Positive kernels for the spin-½ chain with Ising couplings 1/r², a transverse field and short-range Ising bonds

Each site n ∈ ℤ has a spin Sₙ of length ½ (ħ = 1), and

H = Σₙ Σᵣ J(r) SˣₙSˣₙ₊ᵣ + Σₙ [−0.25 Sᶻₙ − 0.5 SˣₙSˣₙ₊₁],

with J(r) = 1/r² for every r ≥ 1. Bound the ground-state energy per site, e, with no cut-off on the range.

Bounds are rounded outwards (lower ones down, upper ones up), and each term of a lower bound, such as the self-energy, is rounded down. Gaps and percentages come from the printed numbers.

For a block of ℓ adjacent spins with total spin T, let Q(ℓ) = (Tˣ)² ≥ 0. Summed over positions, it holds each pair at distance r < ℓ with weight 2(ℓ − r), and each (Sˣₙ)² with weight ℓ. Since J = 1, 1/4, 1/9, 1/16, 1/25, 1/36, … is convex, the numbers a(ℓ) = [J(ℓ − 1) − 2J(ℓ) + J(ℓ + 1)]/2 are positive: a(4) = 47/3600, a(5) = 37/7200, a(6) ≈ 0.00243, a(7) ≈ 0.00129, …. Per site, the sum of a(ℓ)Q(ℓ) over ℓ ≥ 4 is ½G(0) (Sˣₙ)² + Σᵣ G(r) SˣₙSˣₙ₊ᵣ, where G equals J for r ≥ 3 and continues inwards along a straight line, G(2) = 23/144, G(1) = 5/24 and G(0) = 37/144. G is called a positive kernel because this operator is nonnegative. Odd blocks have half-integer spin and Q ≥ 1/4, so it is even at least (1/4)[a(5) + a(7) + …] ≥ 0.0018.

Taking that operator out of H leaves J − G = 19/24 at r = 1 and 13/144 at r = 2, the short-range terms, and the self-energy −(37/288) (Sˣₙ)² = −37/1152. Apart from that constant, this is the sum of the translates of

K = (7/48) (Sˣ₁Sˣ₂ + Sˣ₂Sˣ₃) + (13/144) Sˣ₁Sˣ₃ − (1/12) (Sᶻ₁ + Sᶻ₂ + Sᶻ₃),

and so at least K's lowest level per site. The sectors of K begin at −0.13864 for even parity of the number of steps down from all spins up and −0.084 for odd. So e ≥ −0.1387 − 0.0322 + 0.0018 = −0.1691.

A matrix-product state of bond dimension 24, with blocks of over 49 spins bounded piecewise by Cauchy–Schwarz, gives e ≤ −0.1478. It has ⟨Q(4)⟩ = 0.55, ⟨Q(5)⟩ = 0.65, ⟨Q(6)⟩ = 0.75, ⟨Q(7)⟩ = 0.85 and ⟨Q(12)⟩ = 1.35. Its Σ a(ℓ)[⟨Q(ℓ)⟩ − min Q(ℓ)] over 4 ≤ ℓ ≤ 49 is 0.0146, which is 69% of the gap from −0.1478 down to −0.1691.

Using only blocks with ℓ ≥ 6 gives G(0), …, G(4) ≈ 0.1011, 0.0889, 0.0767, 0.0644, 0.0522, so J − G ≈ 0.9111, 0.1733, 0.0467, 0.0103. Sharing each remaining term unevenly among its copies on five spins gives

K = 0.04 Sˣ₁Sˣ₂ + 0.16555 Sˣ₂Sˣ₃ + 0.16555 Sˣ₃Sˣ₄ + 0.04 Sˣ₄Sˣ₅ + 0.06 Sˣ₁Sˣ₃ + 0.0533 Sˣ₂Sˣ₄ + 0.06 Sˣ₃Sˣ₅ + 0.02335 Sˣ₁Sˣ₄ + 0.02335 Sˣ₂Sˣ₅ + 0.0103 Sˣ₁Sˣ₅ − 0.03 Sᶻ₂ − 0.19 Sᶻ₃ − 0.03 Sᶻ₄.

The sectors of K begin at −0.1425 for even parity and −0.1425 for odd. So e ≥ −0.1425 − 0.0127 (self-energy) + 0.0005 (odd blocks) − 0.0001 (rounding of the couplings) = −0.1548.

Below, couplings that fit in a cluster are bounded by minimizing over density matrices with equal left and right marginals. The longer ones are each set to their least value, −0.25 J(r), or absorbed in a kernel that equals J at those distances. It is the straight line, or an optimized one that may hold any squares of weighted sums of 25 adjacent spins and reweight the odd blocks. A gap is the distance to −0.1478 as a fraction of |e| ≈ 0.1478.

spins | ΣJ beyond the cluster | bond by bond | gap | straight line | gap | optimized | gap | its time
3 | 0.39 | −0.260 | 76% | −0.168 | 14% | −0.165 | 12% | 0.09 s
4 | 0.28 | −0.227 | 54% | −0.1573 | 6.4% | −0.1565 | 5.9% | 0.08 s
5 | 0.22 | −0.208 | 41% | −0.1544 | 4.5% | −0.1533 | 3.7% | 0.07 s
6 | 0.18 | −0.197 | 33% | −0.1523 | 3.0% | −0.1517 | 2.6% | 0.1 s
7 | 0.15 | −0.189 | 28% | −0.1514 | 2.4% | −0.1507 | 2.0% | 0.8 s

Altogether −0.1507 ≤ e ≤ −0.1478. The lower bound comes from the table's optimized entry for seven spins, by a separate certificate that is not printed. On seven spins the optimized kernel leaves a gap of 0.0029, 14 times smaller than the 0.0412 from bounding far bonds one by one. The kernels there, and the uncertified means of SˣₙSˣₙ₊ᵣ, are:

r | J | straight-line G | optimized G | mean with the optimized G | in the trial state
0 | – | 0.054 | 0.039 | – | –
1 | 1.0 | 0.049 | 0.034 | −0.074 | −0.076
2 | 0.25 | 0.044 | 0.029 | 0.002 | 0.002
3 | 0.11 | 0.040 | 0.025 | −0.0002 | 0.001
4 | 0.063 | 0.035 | 0.024 | −0.0002 | −0.002
5 | 0.040 | 0.030 | 0.024 | 0.002 | −0.0003
6 | 0.028 | 0.025 | 0.023 | −0.074 | −0.0002